Two-electron density-matrix bounds for quartet RhF₆, (13e, 10o)

The model geometry, chosen for the quartet, is Oh, with these bond lengths in Å: each Rh–F 1.82. H is the Coulomb Hamiltonian of 13 electrons in the 10 natural orbitals of a ⁴Ag CASSCF/def2-SVP (core potential on Rh) solution, with 29 inner orbitals (8 ag, 1 b₁g, 1 b₂g, 1 b₃g, 6 b₁u, 6 b₂u, 6 b₃u) kept full. This finite model is defined by its integrals in double precision, and its lower bounds say nothing about the continuum.

Orbitals (D2h labels; main atomic weights):
1 (b₁g): π(Rh–F); F2/F3/F5/F6 2p 67%, Rh 4d 33%
2 (b₂g): π(Rh–F); F1/F3/F4/F6 2p 67%, Rh 4d 33%
3 (b₃g): π(Rh–F); F1/F2/F4/F5 2p 67%, Rh 4d 33%
4 (ag): σ(Rh–F); F1/F3/F4/F6 2p 52%, Rh 4d 45%
5 (ag): σ(Rh–F2, Rh–F5); Rh 4d 45%, F2/F5 2p 34%
6 (b₁g): π*(Rh–F); Rh 4d 64%, F2/F3/F5/F6 2p 33%
7 (b₂g): π*(Rh–F); Rh 4d 64%, F1/F3/F4/F6 2p 33%
8 (b₃g): π*(Rh–F); Rh 4d 64%, F1/F2/F4/F5 2p 33%
9 (ag): σ*(Rh–F2, Rh–F5); Rh 4d 45%, F2/F5 2p 31%
10 (ag): σ*(Rh–F); Rh 4d 45%, F3/F6 2p 26%

The determinant Φ with occupations |2222211100⟩ and unpaired spins up lies at −705.4071 hartree. E is H's lowest quartet eigenvalue, in millihartree (mEh) from there, and −E will be called the correlation energy. How closely does each positivity condition bound E, and what does it forbid?

Energy bounds are rounded outwards (lower ones down, upper ones up). The gaps and percentages that follow come from the printed numbers, and are rounded down where marked ≥.

⟨H⟩ is linear in the one- and two-electron density matrices (the moments), so its minimum under conditions that every state obeys is a lower bound, here certified in interval arithmetic. The minimizing moments are called the optimum. With annihilators a, occupations n = a†a and their total N, ⟨B†B⟩ ≥ 0 for any linear combination B of monomials aa (D), a†a† (Q) or a†a (G). For aaa (T1) or a†aa (T2), the three-electron terms cancel in ⟨B†B + BB†⟩ ≥ 0. T2′ is ⟨B†B + CC†⟩ ≥ 0, where C is of type a†aa and B adds single annihilators to it. The moments are averaged over the quartet (Ψ's below, too), and obey the sum rules ⟨S²⟩ = 15/4 and ⟨X(N − 13)⟩ = 0 for X = 1 or a†a. So the 13 electrons form 45/2 singlet and 111/2 triplet pairs, and the 7 holes 6 and 15. The 722 distinct moments fill blocks of these sizes.
operators | Ag | B₁g | B₂g | B₃g
D, Q, spin 0 | 19 | 12 | 12 | 12
D, Q, spin 1 | 9 | 12 | 12 | 12
G, spin 0 | 28 | 24 | 24 | 24
G, spin 1 | 28 | 24 | 24 | 24
T1, spin 1/2 | 84 | 82 | 82 | 82
T1, spin 3/2 | 24 | 32 | 32 | 32
T2, spin 1/2 | 256 | 248 | 248 | 248
T2, spin 3/2 | 108 | 114 | 114 | 114

H couples Φ by V = 130 mEh to a function with occupations |2121212101⟩ that lies Δ = 920 above it, so those two alone reach about Δ/2 − √(V² + Δ²/4) = −18. Full CI (2,280 ⁴Ag functions) gives a state Ψ with the leading weights |2222211100⟩ 0.918, |2121212101⟩ 0.0095, |2212111210⟩ 0.0078, |2222011120⟩ 0.0076, |2220211102⟩ 0.0076, |1222121110⟩ 0.0073 and occupations 1.980, 1.980, 1.980, 1.949, 1.949, 1.019, 1.019, 1.019, 0.052, 0.052. Ψ proves E ≤ −103.840 and is numerically exact, so a lower bound's gap to that is its own slack. Among cheaper upper bounds, CISD (183 functions) gives −93.9, CISDT (840 functions) gives −97.1 and CISDTQ (1,737 functions) gives −102.85, with excitations counted by orbital occupations.

In the ladder, Pauli caps each spin orbital at one electron. An eigenvalue is the least value of a condition's mean square over B with coefficients of norm 1, and the last column has those below −10⁻⁵ of the next two conditions, at each optimum.
conditions | E ≥ | gap | gap over −E | seconds | eigenvalues
D | −6465 | 6361.16 | 6126% | 0.3 | Q −3.5, G −20
D+Pauli | −6172 | 6068.16 | 5844% | 0.3 | Q −1.0, G −10
DQ | −899 | 795.16 | 766% | 0.5 | G −1.5, T1 −0.32
DG | −148.6 | 44.76 | 43% | 0.7 | Q −0.17, T1 −0.15
DQG | −120.99 | 17.15 | 17% | 0.9 | T1 −0.012, T2 −0.020
DQG+T1 | −115.62 | 11.78 | 11% | 2.2 | T2 −0.0075, T2′ −0.011
DQG+T2 | −109.61 | 5.77 | 5.6% | 14 | T1 −0.00087, T2′ −0.0033
DQG+T1+T2 | −109.43 | 5.59 | 5.4% | 18 | T2′ −0.0030
DQG+T1+T2′ | −105.111 | 1.271 | 1.2% | 19 | –

D alone lets orbital 4 [σ(Rh–F)] hold 4.26 electrons, and Pauli closes 4.6% of the D gap.

The D+Pauli optimum violates Q, for example on orbital 4 [σ(Rh–F)]. For B = a†₄↑a†₄↓, B†B = (1−n₄↑)(1−n₄↓) = 1 − n₄↑ − n₄↓ + n₄↑n₄↓ has the mean 0.009 in Ψ, but −0.990 in that optimum. In all, Q closes 87% of the D+Pauli gap. Imposing this inequality alone gives E ≥ −6135, or 0.7% of the gain from Q.

The DQ optimum violates G, for example on orbitals 9 [σ*(Rh–F2, Rh–F5)] and 10 [σ*(Rh–F)]. For B = a†₁₀↑a₉↑, B†B = n₉↑(1−n₁₀↑) = n₉↑ − n₉↑n₁₀↑ has the mean 0.025 in Ψ, but −0.867 in that optimum. In all, G closes 98% of the DQ gap. Imposing this inequality alone gives E ≥ −885, or 1.8% of the gain from G. All of G on these 2 orbitals gives E ≥ −885, or 1.8% of that gain.

The DG optimum violates Q, for example on orbitals 1 [π(Rh–F)] and 6 [π*(Rh–F)]. Take B₁ = a†₆↑a†₆↓ and B₂ = a†₁↑a†₁↓.
rounded mean of | Ψ | DG
B₁†B₁ = (1−n₆↑)(1−n₆↓) = 1 − n₆↑ − n₆↓ + n₆↑n₆↓ | 0.000 | 0.021
B₂†B₂ = (1−n₁↑)(1−n₁↓) = 1 − n₁↑ − n₁↓ + n₁↑n₁↓ | 0.000 | 0.002
B₁†B₂ = a₆↓a₆↑a†₁↑a†₁↓ = a†₁↑a†₁↓a₆↓a₆↑ | 0.000 | −0.084
In the last column the cross term's size exceeds the Cauchy–Schwarz limit √(0.021×0.002) = 0.006. For B = B₁ + B₂, ⟨B†B⟩ = 0.021 + 0.002 − 2×0.084 = −0.145, against 0.000 in Ψ. In all, Q closes 62% of the DG gap. Imposing this 2×2 block alone gives E ≥ −146.5, or 7.6% of the gain from Q. All of Q on these 2 orbitals gives E ≥ −146.1, or 9.1% of that gain.

The DQG optimum violates T1, for example on orbitals 2 [π(Rh–F)], 4 [σ(Rh–F)], 7 [π*(Rh–F)] and 10 [σ*(Rh–F)]. Take B₁ = a₇↑a₄↑a₂↓ and B₂ = a₁₀↑a₇↓a₇↑ (braces are anticommutators).
rounded mean of | Ψ | DQG
{B₁†, B₁} = n₂↓n₄↑n₇↑ + (1−n₂↓)(1−n₄↑)(1−n₇↑) = 1 − n₂↓ − n₄↑ − n₇↑ + n₂↓n₄↑ + n₂↓n₇↑ + n₄↑n₇↑ | 0.4871 | 0.4923
{B₂†, B₂} = n₇↑n₇↓n₁₀↑ + (1−n₇↑)(1−n₇↓)(1−n₁₀↑) | 0.0064 | 0.0024
{B₁†, B₂} = [n₇↑ + (1−n₇↑)]a†₂↓a†₄↑a₁₀↑a₇↓ = a†₂↓a†₄↑a₁₀↑a₇↓ | −0.0379 | −0.0554
In the last column the cross term's size exceeds the Cauchy–Schwarz limit √(0.4923×0.0024) = 0.0344. For B = B₁ + 6B₂, ⟨B†B + BB†⟩ = 0.4923 + 36×0.0024 − 12×0.0554 = −0.0861, against 0.2627 in Ψ. In all, T1 closes 31% of the DQG gap. Imposing this 2×2 block alone gives E ≥ −120.94, or 0.9% of the gain from T1. All of T1 on these 4 orbitals gives E ≥ −120.65, or 6.3% of that gain.

The DQG optimum violates T2, for example on orbitals 4 [σ(Rh–F)], 9 [σ*(Rh–F2, Rh–F5)] and 10 [σ*(Rh–F)]. For B = a†₉↓a₁₀↑a₄↑, {B†, B} = n₄↑(1−n₉↓)n₁₀↑ + (1−n₄↑)n₉↓(1−n₁₀↑) = n₉↓ − n₄↑n₉↓ + n₄↑n₁₀↑ − n₉↓n₁₀↑ has the mean 0.003 in Ψ, but −0.003 in that optimum. In all, T2 closes 66% of the DQG gap. Imposing this inequality alone gives E ≥ −120.92, or 0.6% of the gain from T2. All of T2 on these 3 orbitals gives E ≥ −120.86, or 1.1% of that gain.

The DQG+T1 optimum violates T2, for example on orbitals 4 [σ(Rh–F)], 5 [σ(Rh–F2, Rh–F5)], 9 [σ*(Rh–F2, Rh–F5)] and 10 [σ*(Rh–F)]. Take B₁ = a†₄↓a₁₀↑a₅↑, B₂ = a†₄↓a₉↑a₄↑, B₃ = a†₅↓a₉↑a₅↑ and B₄ = a†₅↓a₁₀↑a₄↑.
rounded mean of | Ψ | DQG+T1
{B₁†, B₁} = (1−n₄↓)n₅↑n₁₀↑ + n₄↓(1−n₅↑)(1−n₁₀↑) = n₄↓ − n₄↓n₅↑ − n₄↓n₁₀↑ + n₅↑n₁₀↑ | 0.03033 | 0.03373
{B₂†, B₂} = n₄↑(1−n₄↓)n₉↑ + (1−n₄↑)n₄↓(1−n₉↑) | 0.01692 | 0.01529
{B₃†, B₃} = n₅↑(1−n₅↓)n₉↑ + (1−n₅↑)n₅↓(1−n₉↑) | 0.00584 | 0.00564
{B₄†, B₄} = n₄↑(1−n₅↓)n₁₀↑ + (1−n₄↑)n₅↓(1−n₁₀↑) | 0.00309 | 0.00195
{B₁†, B₂} = [(1−n₄↓) + n₄↓]a†₅↑a†₁₀↑a₉↑a₄↑ = a†₅↑a†₁₀↑a₉↑a₄↑ | −0.01807 | −0.02042
{B₁†, B₃} = −[n₅↑ + (1−n₅↑)]a†₅↓a†₁₀↑a₉↑a₄↓ = −a†₅↓a†₁₀↑a₉↑a₄↓ | 0.00664 | 0.01089
{B₁†, B₄} = −[n₁₀↑ + (1−n₁₀↑)]a†₅↑a†₅↓a₄↓a₄↑ = −a†₅↑a†₅↓a₄↓a₄↑ | −0.00279 | −0.00315
{B₂†, B₃} = [n₉↑ + (1−n₉↑)]a†₄↑a†₅↓a₅↑a₄↓ = a†₄↑a†₅↓a₅↑a₄↓ | −0.00253 | −0.00422
{B₂†, B₄} = −[n₄↑ + (1−n₄↑)]a†₅↓a†₉↑a₁₀↑a₄↓ = −a†₅↓a†₉↑a₁₀↑a₄↓ | 0.00144 | 0.00017
{B₃†, B₄} = [(1−n₅↓) + n₅↓]a†₅↑a†₉↑a₁₀↑a₄↑ = a†₅↑a†₉↑a₁₀↑a₄↑ | −0.00108 | −0.00029
For B = B₁ + B₂ − B₃ + B₄, the last column gives ⟨B†B + BB†⟩ = 0.03373 + 0.01529 + 0.00564 + 0.00195 − 2×0.02042 − 2×0.01089 − 2×0.00315 + 2×0.00422 + 2×0.00017 + 2×0.00029 = −0.00295, against 0.01128 in Ψ. In all, T2 closes 53% of the DQG+T1 gap. Imposing this 4×4 block alone gives E ≥ −115.56, or 1.0% of the gain from T2. All of T2 on these 4 orbitals gives E ≥ −115.54, or 1.3% of that gain.

T2′ closes 77% of the DQG+T1+T2 gap. Its eigenvalue −0.0030 at that optimum belongs to B = 0.61 a₅↑ + 0.49 a₄↑ + 0.26 a₉↑ + 0.24 a₁₀↑ − 0.11 n₉↑a₅↑ + …

The optima's moments, here and above, are uncertified. In this selection, n with no arrow counts both spins, and S is an orbital's spin.
rounded mean of | Ψ | DQG+T1+T2′ | DQG+T1 | DQG | DQ
n₁, n₂, n₃ | 1.980 | 1.979 | 1.974 | 1.976 | 1.706
n₄, n₅ | 1.949 | 1.947 | 1.946 | 1.940 | 1.621
n₆, n₇, n₈ | 1.019 | 1.020 | 1.015 | 1.014 | 1.290
n₉, n₁₀ | 0.052 | 0.054 | 0.070 | 0.075 | 0.385
a†₁₀↑a†₁₀↓a₄↓a₄↑ | −0.090 | −0.091 | −0.104 | −0.104 | −0.330
a†₉↑a†₉↓a₄↓a₄↑ | −0.016 | −0.016 | −0.015 | −0.020 | 0.009
a†₁₀↑a†₁₀↓a₂↓a₂↑ | −0.007 | −0.008 | −0.018 | −0.021 | −0.007
S₆·S₇ | 0.241 | 0.240 | 0.240 | 0.243 | 0.025
S₄·S₁₀ | −0.016 | −0.015 | −0.014 | −0.015 | 0.000

So −105.111 ≤ E ≤ −103.840. CISD provably holds at least 93.9/120.99 ≥ 77.6% of the correlation energy by DQG, and 93.9/105.111 ≥ 89.3% by DQG+T1+T2′.